Building Bazley's bound for ¹Σ⁺, ³Σ⁺ and ³Π in He₄H₂⁸⁺ (line, R = 1.25 bohr)

Two electrons move in the continuum around fixed nuclei: He(1), He(2), H(1), He(3), He(4) and H(2) lie on a line in that order, with spacing R, where R = 1.25. In atomic units Ĥ = h₁ + h₂ + 1/r₁₂, with h = −∇²/2 − 2/r_He(1) − 2/r_He(2) − 1/r_H(1) − 2/r_He(3) − 2/r_He(4) − 1/r_H(2). Energies omit the nuclear repulsion, 3·2/1.25 + 2·4/1.25 + 3·2/2.5 + 4/2.5 + 1/3.75 + 2·4/3.75 + 2/5 + 4/5 + 2/6.25 = 19.12. The point group is C∞v, of whose rotations about the z axis only multiples of 45° are used to sort the states. In each of the sectors ¹Σ⁺ (totally symmetric), ³Σ⁺ and ³Π (transforming like x), the levels are E₀ ≤ E₁ ≤ …, with each multiplet counted once. Which configurations carry the lower bound on E₀?

Bounds are rounded outwards (lower ones down, upper ones up), and M's diagonal is rounded up with a margin. Gaps and percentages come from the printed numbers.

The states of h below −2.26 are counted by the eigenvalues above 1 of its Birman–Schwinger kernel. Expanding that in 3036 Sturmians, with a bound on the rest, shows that eigenvalue number 24 is at most 0.996, so there are only 23: 9×σ + 5×π + 2×δ. Gaussian orbitals |i⟩ approximate those, and 4×σ + 2×π more allow for correlation. Bounds on their residuals prove h ≥ Σ eᵢ|i⟩⟨i| − 2.26(1 − P), where P projects on all 31. These are the main ones used below, with their radius about the centre of charge, their mean inverse distance from each kind of centre (which shows where they sit) and their e:

orbital | √⟨r²⟩ | ⟨1/r_He(1)⟩ | ⟨1/r_He(2)⟩ | ⟨1/r_H(1)⟩ | ⟨1/r_He(3)⟩ | ⟨1/r_He(4)⟩ | ⟨1/r_H(2)⟩ | e
1σ | 1.49 | 0.28 | 0.44 | 0.74 | 1.71 | 1.15 | 0.48 | −6.319
2σ | 1.96 | 0.97 | 1.82 | 0.76 | 0.46 | 0.36 | 0.23 | −6.021
3σ | 1.98 | 0.39 | 0.44 | 0.75 | 1.00 | 1.46 | 0.61 | −5.283
4σ | 2.44 | 1.45 | 0.87 | 0.70 | 0.59 | 0.45 | 0.28 | −4.755
5σ | 2.0 | 0.75 | 0.96 | 1.01 | 0.78 | 0.51 | 0.39 | −3.964
1π | 1.8 | 0.33 | 0.49 | 0.67 | 0.72 | 0.53 | 0.34 | −3.796
2π | 2.2 | 0.48 | 0.65 | 0.54 | 0.51 | 0.46 | 0.31 | −3.452
7σ | 2.4 | 0.30 | 0.39 | 0.60 | 0.56 | 0.61 | 0.42 | −3.132
3π | 2.6 | 0.44 | 0.47 | 0.51 | 0.50 | 0.52 | 0.39 | −2.929
5π | 3.0 | 0.30 | 0.40 | 0.44 | 0.39 | 0.33 | 0.25 | −2.341

Without repulsion a configuration has its bare energy, the sum of its e. A state with an electron outside P is only known to lie above −6.319 − 2.26 = −8.579, a ceiling on every bound from these orbitals. Bazley's projection restores part of the repulsion: by Cauchy–Schwarz, 1/r₁₂ is at least the operator that is (Q r₁₂ Q)⁻¹ on a set Q of configurations and 0 elsewhere, so that replacement lowers every level. A bound is set either by an eigenvalue of the matrix inside Q or by something left outside. Q starts from the lowest configuration. Each later step adds the lowest one outside if that holds the bound down, and otherwise the one that gains most at that step. The first few give a certificate: with their bare energies D on a diagonal and a rounded matrix M ≥ Q r₁₂ Q, completing squares in D + M⁻¹ − x leaves as many negative ones as there are eigenvalues below x. That is done with the exact M⁻¹ and shown rounded, without terms under 0.0005, and rounding M and x can leave it a little below the table's row for the same configurations. The conclusions use each table's last row, and not these short certificates.

¹Σ⁺ has 13·14/2 (σ⊗σ) + 7·8/2 (π⊗π) + 2·3/2 (δ⊗δ) = 122 configurations. From above, 256 correlated Gaussians give −11.9885, which leaves 0.6495 to recover from bare (1σ)².

added to Q | its bare energy | bound set by | E₀ ≥ | recovered
(1σ)² | −6.319 − 6.319 = −12.638 | 1σ 2σ | −12.340 | 45.9%
1σ 2σ | −6.319 − 6.021 = −12.340 | (2σ)² | −12.042 | 91.8%
(2σ)² | −6.021 − 6.021 = −12.042 | Q's matrix | −12.036 | 92.7%
1σ 3σ | −6.319 − 5.283 = −11.602 | Q's matrix | −12.028 | 93.9%
2σ 3σ | −6.021 − 5.283 = −11.304 | Q's matrix | −12.024 | 94.5%
1σ 4σ | −6.319 − 4.755 = −11.074 | Q's matrix | −12.022 | 94.8%
(3σ)² | −5.283 − 5.283 = −10.566 | Q's matrix | −12.021 | 95.0%
all 122 |  | Q's matrix | −12.015 | 95.9%

For the first four, with x = −12.028:

rows of M | rows of M⁻¹, to four decimals | diagonal of D + M⁻¹ − x
1.299  −0.476  0.205  0.182 | 0.8326  0.1264  −0.0566  −0.0535 | 0.2226
−0.476  2.657  −0.616  −0.476 | 0.1264  0.4558  0.1625  0.1065 | 0.1438
0.205  −0.616  1.408  0.244 | −0.0566  0.1625  0.8025  −0.0747 | 0.7885
0.182  −0.476  0.244  1.448 | −0.0535  0.1065  −0.0747  0.7449 | 1.1709

The quadratic form is about 1.171(v₄ − 0.046v₁ + 0.091v₂ − 0.064v₃)² + 0.784(v₃ − 0.077v₁ + 0.216v₂)² + 0.216(v₁ + 0.669v₂)² + 0.0009v₂². Outside Q nothing is below 2σ 3σ at −11.304, so E₀ ≥ −12.028. Ignoring everything outside Q, (1σ)² alone, with its own ⟨r₁₂⟩, would give the false −12.638 + 1/1.298 ≈ −11.868. Using only M's diagonal would give −11.964, which is 0.0245 above the upper bound.

³Σ⁺ has 13·12/2 (σ⊗σ) + 7·6/2 (π⊗π) + 2·1/2 (δ⊗δ) = 100 configurations. From above, 256 correlated Gaussians give −11.9692, which leaves 0.3708 to recover from bare 1σ 2σ.

added to Q | its bare energy | bound set by | E₀ ≥ | recovered
1σ 2σ | −6.319 − 6.021 = −12.340 | Q's matrix | −12.014 | 87.9%
2σ 3σ | −6.021 − 5.283 = −11.304 | Q's matrix | −12.003 | 90.9%
1σ 4σ | −6.319 − 4.755 = −11.074 | Q's matrix | −11.998 | 92.2%
1σ 3σ | −6.319 − 5.283 = −11.602 | Q's matrix | −11.997 | 92.5%
3σ 4σ | −5.283 − 4.755 = −10.038 | Q's matrix | −11.996 | 92.8%
2σ 5σ | −6.021 − 3.964 = −9.985 | Q's matrix | −11.995 | 93.0%
2σ 7σ | −6.021 − 3.132 = −9.153 | Q's matrix | −11.995 | 93.0%
all 100 |  | Q's matrix | −11.993 | 93.6%

For the first three, with x = −11.999:

rows of M | rows of M⁻¹, to four decimals | diagonal of D + M⁻¹ − x
3.07  −0.68  −0.49 | 0.3490  0.0695  0.0490 | 0.0080
−0.68  3.23  0.26 | 0.0695  0.3255  −0.0162 | 1.0205
−0.49  0.26  3.12 | 0.0490  −0.0162  0.3296 | 1.2546

The quadratic form is about 1.255(v₃ + 0.039v₁ − 0.013v₂)² + 1.020(v₂ + 0.069v₁)² + 0.0012v₁². Outside Q nothing is below 1σ 3σ at −11.602, so E₀ ≥ −11.999, against the table's −11.998.

³Π has 13·7 (σ⊗π) + 7·2 (π⊗δ) = 105 configurations. From above, 256 correlated Gaussians give −9.5895, which leaves 0.5255 to recover from bare 1σ 1π.

added to Q | its bare energy | bound set by | E₀ ≥ | recovered
1σ 1π | −6.319 − 3.796 = −10.115 | 2σ 1π | −9.817 | 56.7%
2σ 1π | −6.021 − 3.796 = −9.817 | 1σ 2π | −9.771 | 65.5%
1σ 2π | −6.319 − 3.452 = −9.771 | Q's matrix | −9.642 | 90.0%
3σ 1π | −5.283 − 3.796 = −9.079 | Q's matrix | −9.638 | 90.8%
1σ 5π | −6.319 − 2.341 = −8.660 | Q's matrix | −9.635 | 91.3%
1σ 3π | −6.319 − 2.929 = −9.248 | Q's matrix | −9.632 | 91.9%
1π 7σ | −3.796 − 3.132 = −6.928 | Q's matrix | −9.630 | 92.3%
all 105 |  | Q's matrix | −9.616 | 95.0%

For the first four, with x = −9.642:

rows of M | rows of M⁻¹, to four decimals | diagonal of D + M⁻¹ − x
2.08  −0.10  −0.47  −0.25 | 0.5075  0.0251  0.0888  0.0457 | 0.0345
−0.10  2.65  −0.25  0.14 | 0.0251  0.3835  0.0422  −0.0238 | 0.2085
−0.47  −0.25  2.66  0.19 | 0.0888  0.0422  0.3974  −0.0254 | 0.2684
−0.25  0.14  0.19  2.33 | 0.0457  −0.0238  −0.0254  0.4376 | 1.0006

The quadratic form is about 1.001(v₄ + 0.046v₁ − 0.024v₂ − 0.025v₃)² + 0.268(v₃ + 0.336v₁ + 0.155v₂)² + 0.202(v₂ + 0.061v₁)² + 0.0015v₁². Outside Q nothing is below 2σ 2π at −9.473, so E₀ ≥ −9.642, against the table's −9.638.

Taking out of the full Q every configuration with an orbital of one symmetry lowers the bounds by:

orbitals | ¹Σ⁺ | ³Σ⁺ | ³Π
σ | 0.623 (to bare (1σ)²) | 0.347 (to bare 1σ 2σ) | 0.499 (to bare 1σ 1π)
π | 0.001 | under 0.001 | 0.499 (to bare 1σ 1π)
δ | under 0.001 | under 0.001 | 0.002

The full bounds took 140 s. In the vector that attains each (uncertified), the slack comes from the projected repulsion and from replacing h by e. Those two parts reach from the unrounded bound up to that vector's own true energy, and so need not add up to the gap to the Gaussians' upper bound. That gap is also given relative to the ionization energy (the ion's ground energy, from a separate trial function, less this level's upper bound: −6.306 + 11.988 = 5.682 for ¹Σ⁺, −6.306 + 11.969 = 5.663 for ³Σ⁺, −6.306 + 9.589 = 3.283 for ³Π).

sector | leading weights | true − projected repulsion | ⟨h₁ + h₂⟩ − bare | gap
¹Σ⁺ | 1σ 2σ 0.682, (1σ)² 0.254, (2σ)² 0.048 | 0.3786 − 0.3739 = 0.0047 | 0.0224 | 0.0265 (0.47%)
³Σ⁺ | 1σ 2σ 0.990, 2σ 3σ 0.0062, 1σ 4σ 0.0019 | 0.3376 − 0.3367 = 0.0009 | 0.0227 | 0.0238 (0.42%)
³Π | 1σ 1π 0.860, 1σ 2π 0.111, 2σ 2π 0.012 | 0.4499 − 0.4388 = 0.0111 | 0.0177 | 0.0265 (0.81%)